Coupled CH₃ tops in (E)-3-penten-2-one

In (E)-3-penten-2-one (SMILES C/C=C/C(C)=O), with the dihedral O–C–C–C near 0°, top 1 is a CH₃ on C and top 2 a CH₃ on C, with top 1 nearer to the O atom. Let φᵢ be top i's angle from the potential's minimum, right-handed about the bond that points out to it. With pᵢ = −i∂/∂φᵢ, yᵢ = 1 − cos 3φᵢ and sᵢ = sin 3φᵢ, the model on the torus is, in cm⁻¹,

H = 5.44p₁² + 5.58p₂² − 0.46p₁p₂ + 174y₁ + 333y₂ + 3s₁s₂.

The potential was fitted to MP2/def2-TZVP energies of relaxed structures (rms error 4 cm⁻¹), and the kinetic terms come from the moments of inertia; the rounded numbers define H. Each pᵢ is conserved modulo 3. Let E(σ₁,σ₂) be the lowest level with pᵢ ≡ σᵢ, and bound E(0,0), E(1,0), E(0,1), E(1,1) and E(1,−1) well enough to order them. All claims are about this model, not about experiment.

Bounds, including derived ones and the separated tops' levels, are rounded outwards (lower ones down, upper ones up), unless marked ≈. The percentage comes from the printed numbers.

First separate the tops, using −0.46p₁p₂ ≥ −0.23(p₁² + p₂²) and 3s₁s₂ ≥ −1.5(s₁² + s₂²). Then H ≥ h₁ + h₂, with h₁ = 5.21p₁² + 174y₁ − 1.5s₁² and h₂ = 5.35p₂² + 333y₂ − 1.5s₂². Plane waves with a bounded tail give their two lowest levels from below: h₁ has 60.355 and 174.706 for σ = 0, and 60.372 and 174.149 for σ = ±1; h₂ has 86.086 and 251.632 for σ = 0, and 86.086 and 251.606 for σ = ±1. The sum of the two tops' lowest levels bounds a sector's lowest level. The smaller sum with one top excited, β, bounds its next level.

sector | separable bound | β
(0,0) | 146.441 | 260.792
(1,0) | 146.458 | 260.235
(0,1) | 146.441 | 260.792
(1,1) | 146.458 | 260.235
(1,−1) | 146.458 | 260.235

Against the upper bound E(0,0) ≤ 150.155794 found below, this is 3.71 too low (2.5% of E(0,0), in 400 ms), whereas the product state closest to the last Ritz vector below gives E(0,0) ≤ 150.203, 0.047 higher. Switching on one coupling at a time (uncertified), −0.46p₁p₂ moves the level by −0.030 and leaves a slack of 3.0; 3s₁s₂ moves the level by −0.0019 and leaves a slack of 0.75.

In waves with pᵢ = σᵢ + 3kᵢ, the diagonal is the kinetic energy plus 507, and the elements for a step in (p₁, p₂) are −87 for ±(3, 0), −166.5 for ±(0, 3), −0.75 for ±(3, 3) and 0.75 for ±(3, −3). Keep |kᵢ| ≤ M. The Ritz vector's mean and variance, evaluated exactly, go into Temple's inequality with β. In the table it first beats the separable bound at M = 3, where it is 150.293 − 134.24/(260.792 − 150.293) ≈ 149.08 for E(0,0). Differences between sectors are taken before the levels' bounds are rounded.

M | E(0,0) | E(1,0) − E(0,0) | E(0,1) − E(0,0) | E(1,1) − E(1,−1) | time
1 | [−38, 195] | [−245, 235] | [−246, 236] | [−266, 267] | 7 ms
2 | [133, 154] | [−21, 21] | [−23, 22] | [−25, 25] | 10 ms
3 | [149.0, 150.3] | [−1.3, 1.3] | [−1.8, 1.4] | [−1.9, 1.9] | 30 ms
4 | [150.126, 150.159] | [−0.012, 0.054] | [−0.059, 0.036] | [−0.07, 0.07] | 50 ms
5 | [150.15540, 150.15582] | [0.02114, 0.02197] | [−0.0003, 0.0012] | [−0.0010, 0.0010] | 80 ms
6 | [150.155790, 150.155794] | [0.021559, 0.021565] | [0.000723, 0.000735] | [−9×10⁻⁶, 8×10⁻⁶] | 100 ms
7 | [150.155793, 150.155794] | [0.021561, 0.021562] | [0.00073144, 0.00073149] | [−2.16×10⁻⁷, −1.43×10⁻⁷] | 100 ms
8 | [150.155793, 150.155794] | [0.021561, 0.021562] | [0.00073147, 0.00073148] | [−1.7985×10⁻⁷, −1.7964×10⁻⁷] | 200 ms
9 | [150.155793, 150.155794] | [0.021561, 0.021562] | [0.00073147, 0.00073148] | [−1.7975×10⁻⁷, −1.7974×10⁻⁷] | 300 ms

The sign of E(1,0) − E(0,0) is fixed at M = 5, the sign of E(0,1) − E(0,0) is fixed at M = 6 and the sign of E(1,1) − E(1,−1) is fixed at M = 7. The last row's bounds also put E(1,0) − E(0,1) in [0.020830, 0.020831] and E(1,1) − E(1,0) in [0.00073134, 0.00073135], so the order in (E)-3-penten-2-one is E(0,0) < E(0,1) < E(1,0) < E(1,1) < E(1,−1). The splitting E(1,0) − E(0,0) is 646.38 to 646.42 MHz. For independent tops the splittings would add; here the mean of E(1,±1) departs from that by an amount in [−4.73×10⁻⁸, −4.72×10⁻⁸]. Alone, and uncertified, −0.46p₁p₂ would make E(1,1) − E(1,−1) equal to −1.8×10⁻⁷, and 3s₁s₂ to −3.8×10⁻¹³.

Gaps and ratios use the printed bounds unless stated. Intermediate decimals and uncertified values are each rounded from full precision. The conclusions use the row M = 9.